The mixture A₃B₂ in a one-dimensional trap, with Gaussian forces

Three bosons A of mass 3 and two bosons B of mass 2 move in ℝ, each with p²/2m + ½mx² (ħ = ω = 1). A pair at distance r has V = −2 exp(−r²/2.25) for AA, V = 4 exp(−r²/2.25) for AB and V = 2 exp(−r²/2.25) for BB. E is the ground-state energy.

Bounds, including those on the pairs' levels, are rounded outwards (lower ones down, upper ones up). The gap and its percentage come from the printed numbers.

The total mass is 9 + 4 = 13. Post's identity makes H − 1/2 a sum of pair terms ½wp² + ½kr² + V, with k = mm′/13 and w = (m + m′)²/(13mm′). Bazley's projection certifies their levels.
pair | number | k | w | √(wk) | first order | level ≥
AA | 3 | 9/13 | 4/13 | 0.4615 | 0.2308 − 1.7566 | −1.5819
AB | 6 | 6/13 | 25/78 | 0.3846 | 0.1923 + 3.4170 | 1.9543
BB | 1 | 4/13 | 4/13 | 0.30769 | 0.1538 + 1.6641 | 1.2244
So E ≥ 0.5 − 3 × 1.5819 + 6 × 1.9543 + 1.2244 = 8.7045.

The internal kinetic energy of A₃ and B₂ can be reshared, since any normalized mix of pᵢ − P/N, pⱼ − P′/N′ and two species' relative momentum is conjugate to r, with P and P′ their total momenta. A share s from N bosons of total mass M gives like pairs w = 4s/M, and n unlike pairs √w = Σ√(s(N − 1)²/Mn) + √((M + M′)²/13MM′n). A gives 0.66 (was 9/13) to AA and 0.34 (was 4/13) to AB; B gives 0.75 (was 9/13) to AB and 0.25 (was 4/13) to BB (0.27 s to optimize).
pair | w, rounded down | √(wk) | first order | level ≥
AA | 0.66 × 4/9 ≥ 0.29333 | 0.4506 | 0.2253 − 1.7614 | −1.5914
AB | [√(0.34 × 2/27) + √(0.75 × 1/24) + √(13/216)]² ≥ 0.33733 | 0.3946 | 0.1973 + 3.4051 | 1.9637
BB | 0.25 × 1 ≥ 0.25000 | 0.2774 | 0.1387 + 1.6899 | 1.1998
Now E ≥ 0.5 − 3 × 1.5914 + 6 × 1.9637 + 1.1998 = 8.7078.

From above take exp(−½Σar²), with a = 1.4 for AA, 0.033 for AB and 0.13 for BB. A pair has ⟨r²⟩ = (1/2)R and ⟨exp(−r²/2.25)⟩ = (1 + R/2.25)^(−1/2), where R is its resistance in a network of conductances a. Modes within A have stiffness 3 × 1.4 + 2 × 0.033 = 4.266 and within B have stiffness 3 × 0.033 + 2 × 0.13 = 0.359. Energies are rounded up.
pair | R | (1/4)a(1/m + 1/m′) | (1/4)kR | ⟨V⟩ | all such pairs
AA | 2/4.266 ≈ 0.4688 | 0.2334 | 0.0812 | −1.8194 | −4.5144
AB | (2/3)/4.266 + (1/2)/0.359 + 1/0.1980 ≈ 6.5995 | 0.0069 | 0.7615 | 2.0170 | 16.7124
BB | 2/0.359 ≈ 5.571 | 0.0325 | 0.4286 | 1.0728 | 1.5339
With the centre of mass, E ≤ 14.2319.

So 8.7078 ≤ E ≤ 14.2319. The gap 5.5241 is 30% of the trial state's Σ|⟨V⟩| = 18.6, and resharing gained little. Gaussians of the unrounded widths overshoot the reshared levels by totals of 0.0288 for AA, 4.9655 for AB and 0.3128 for BB, leaving 0.2170 for the trial state's extra kinetic energy and rounding. Repulsion wins, as E is above the free 2.5.

Changing only AB gives:
V for AB | A's share to AB | Post | reshared | upper
−4 exp(−r²/2.25) | 0.51 | −23.758 | −23.689 | −22.890
2 exp(−r²/2.25) | 0.19 | 6.006 | 6.028 | 7.517
8 exp(−r²/2.25) | 0.42 | 11.245 | 11.267 | 24.931